He⁺ beside a point charge of −3 at a separation of 3: a lower bound from the local energy, built term by term

An electron moves around two fixed point charges on the z axis: A, of charge 2, at z = −1.5, and B, of charge −3, at z = 1.5. Its distances are a from A and b from B. E is the ground-state energy. In atomic units, without the constant Coulomb energy between A and B,
  H = −∇²/2 + V, with V = 3/b − 2/a.
A large variational calculation gives E ≈ −1.01520 (computed), and the continuum starts at 0. The task is to prove a lower bound without a basis set.

Use the prolate spheroidal coordinates λ = (a + b)/3 and μ = (a − b)/3, and let p = λ² − μ², so that λ ≥ 1, −1 ≤ μ ≤ 1 and V = 2λ/(3p) + 10μ/(3p). The lowest state is unique and has no nodes, so it is a function of λ and μ. With Δ = ∇²,
  |∇λ|² = 4(λ² − 1)/(9p), |∇μ|² = 4(1 − μ²)/(9p), ∇λ·∇μ = 0, Δλ = 8λ/(9p), Δμ = −8μ/(9p).

The local energy of φ = exp(−S) is
  W = Hφ/φ = V + ΔS/2 − |∇S|²/2.
For any state ψ of this form, integration by parts gives ⟨ψ|H − W|ψ⟩ = ∫|∇ψ − ψ∇φ/φ|²/2 ≥ 0, so E ≥ inf W (Barta's inequality). Here S must be finite inside the region. It may have cusps, but no kink across a surface, which would add a delta function to W. W is concave in the coefficients of S, so optimizing them is a convex problem with one constraint for each configuration, and only a few constraints are active. Adding a multiple of f to S changes W at the rate Δf/2 − ∇S·∇f. It can raise the best bound by at most its coefficient times the sum of these rates, weighted by the active constraints' Lagrange multipliers. Limits are for ε → 0⁺. Where W diverges, the constraint is that its leading coefficient is not negative, and the rates are those of that coefficient. The rates use the printed coefficients. Multipliers and optimized values are only computed. The multipliers add up to 1, apart from those where W diverges, and negligible ones are left out. “Proved” means that W ≥ the bound, with its denominators cleared, was verified rigorously for all configurations by Bernstein subdivision. Proved bounds are rounded down, and the gaps and their percentages come from the bounds and E as printed.

Start with S = αλ + βμ, for which
  W = −2α²(λ² − 1)/(9p) − 2β²(1 − μ²)/(9p) + 2(2α + 3)λ/(9p) + 2(15 − 2β)μ/(9p).
With β = 3.4 and α = 2.63, E ≥ −1.55 is proved, which leaves a gap of 0.53 to the computed E.
At the optimum, the active constraints are:
  (1) λ = 1/ε + 1, μ = 0 (far away, in the midplane): W → −2α²/9, multiplier 0.59
  (2) λ = 1, μ = −0.86 (between A and B, 0.21 from A): W = −2β²/9 + 10000α/5859 + 8600β/5859 − 5500/651, multiplier 0.41
Constraint (1) lies on λ = 1/ε + 1, where
  W → −2α²/9.

Each new term comes from a scan of simple ones, with constants sized from the variational wave function. Every candidate in turn is added, with all the coefficients roughly optimized, and one is picked by how much of the gap it closes, with a penalty for a long Δf. The other candidates shown are sampled afterwards, favouring those that gain, but leaving out any that beat it or nearly tie. Pairs of the candidates shown are tried too, though some may be skipped. A pair is kept only if it looks clearly better than those tried that include the term picked and have no tiny coefficient. The search also tries dropping a term that it added earlier, or changing any constant in it. These tries are reported only when they are adopted.

Round 1. About 35 candidates are tried for a term γf, including these:
  f = 1/(1.5 + μ), Δf = (8μ/(1.5 + μ)² + 8(1 − μ²)/(1.5 + μ)³)/(9p).
  f = ln(0.5 + λ²), Δf = (8(3λ² − 1)/(0.5 + λ²) + 16(λ² − λ⁴)/(0.5 + λ²)²)/(9p).
  f = 1/λ², Δf = 8(1/λ² − 3/λ⁴)/(9p).
  f = λμ, Δf = 0.
Two more from the sample are left out, because their weighted sums of rates are unreliable.
With all the coefficients optimized again:
  f | rates at (1), (2) | weighted sum | best γ | bound
  1/(1.5 + μ) | 0, 1.8 | 0.74 | 0.032 | −1.52
  ln(0.5 + λ²) | 0, 2.3 | 0.94 | 0.57 | −1.06
  1/λ² | 0, −3.4 | −1.4 | −0.37 | −1.19
  λμ | 0, −1.5 | −0.62 | no gain (meaning under about 1% of what is left to gain)
Keep ln(0.5 + λ²), so that S = αλ + βμ + γ ln(0.5 + λ²).
With γ = 0.6, β = 3.14 and α = 2.112, E ≥ −1.061 is proved, which leaves a gap of 0.046.
At the optimum, the active constraints are:
  (1) λ = 1.384, μ = −0.85 (0.80 from A): multiplier 0.78
  (2) λ = 1, μ = −0.85 (between A and B, 0.23 from A): multiplier 0.22
Constraint (2) lies on λ = 1, where
  W = −2β²/9 + 2(6α + 8γ + 9)/(27(1 − μ²)) + 2(15 − 2β)μ/(9(1 − μ²)).

Round 2. About 35 candidates are tried for a term δf, including these:
  f = 1/λ, Δf = −8/(9λ³p).
  f = ln(1.5 − μ), Δf = (8μ/(1.5 − μ) − 4(1 − μ²)/(1.5 − μ)²)/(9p).
  f = ln(2 + λ + μ), Δf = (8(λ − μ)/(2 + λ + μ) + 4(μ² − λ²)/(2 + λ + μ)²)/(9p).
  f = ln(1.5 + μ), Δf = (4(μ² − 1)/(1.5 + μ)² − 8μ/(1.5 + μ))/(9p).
  f = μ⁶, Δf = 8(5μ⁴ − 7μ⁶)/(3p).
The rates are left out, because not all their weighted sums are reliable.
With all the coefficients optimized again:
  f | best δ | bound
  1/λ | −0.032 | −1.058
  ln(1.5 − μ) | −2.5 | −1.021
  ln(2 + λ + μ) | −0.35 | −1.057
  ln(1.5 + μ) | −0.13 | −1.037
  μ⁶ | 0.017 | −1.041
Keep ln(1.5 − μ), so that S = αλ + βμ + γ ln(0.5 + λ²) + δ ln(1.5 − μ).
With δ = −2.49, γ = 0.57, β = 2.1285 and α = 2.116, E ≥ −1.0213 is proved, which leaves a gap of 0.0061.
At the optimum, the active constraints are:
  (1) λ = 1.39, μ = −0.7 (1.0 from A): multiplier 0.91
  (2) λ = 1, μ = −0.7 (between A and B, 0.45 from A): multiplier 0.06
  (3) λ = 1.4, μ = −1 (on the axis, 0.60 from A): multiplier 0.03
  (4) λ = 1, μ = ε − 1 (at A): εW → 2α/9 + 2β/9 + 8γ/27 − 4δ/45 − 4/3, multiplier 1.4
Constraint (3) lies on μ = −1, where
  W = 4γ/(9(0.5 + λ²)) + 8γλ²/(9(0.5 + λ²)(λ² − 1)) − 8γλ²/(9(0.5 + λ²)²) + 2(10β − 4δ − 75)/(45(λ² − 1)) + 2(2α + 3)λ/(9(λ² − 1)) − 2(α + 2γλ/(0.5 + λ²))²/9.

Round 3. About 30 candidates are tried for a term ηf, including these:
  f = 1/λ².
  f = μ³, Δf = 8(μ − 2μ³)/(3p).
  f = μ⁶.
  f = ln(1.5 + μ).
With all the coefficients optimized again:
  f | rates at (1), (2), (3), (4) | weighted sum | best η | bound
  1/λ² | 0.50, −1.7, 0.77, −0.44 | −0.24 | −0.012 | −1.0192
  μ³ | −0.77, −2.2, 1.4, 0.67 | 0.15 | 0.0019 | −1.0208
  μ⁶ | 0.87, 2.4, −2.8, −1.3 | −0.97 | −0.00022 | −1.0209
  ln(1.5 + μ) | −0.49, −1.4, 0.93, 0.44 | 0.11 | 0.0021 | −1.0209
Keep 1/λ², so that S = αλ + βμ + γ ln(0.5 + λ²) + δ ln(1.5 − μ) + η/λ².
With η = −0.012, δ = −2.49, γ = 0.534, β = 2.1275 and α = 2.141, E ≥ −1.0195 is proved, which leaves a gap of 0.0043.

So far, S = 2.141λ + 2.1275μ + 0.534 ln(0.5 + λ²) − 2.49 ln(1.5 − μ) − 0.012/λ²
gives E ≥ −1.0195. The gap is 0.80% of the first one, and 0.42% of the binding energy. Optimized, all the terms give −1.0192, and leaving out one that was added earlier would give:
  without ln(0.5 + λ²): −1.152
  without ln(1.5 − μ): −1.058

The search went further. Those steps are left out, as each gained little or was not proved, but they did lead to a better bound. The best one proved is E ≥ −1.0191, which leaves a gap of 0.0039, and comes from
  S = 2.1403λ + 2.1301μ + 0.537 ln(0.5 + λ²) − 2.514 ln(1.5 − μ) − 0.01/λ² + 0.009 ln(0.5 + μ²).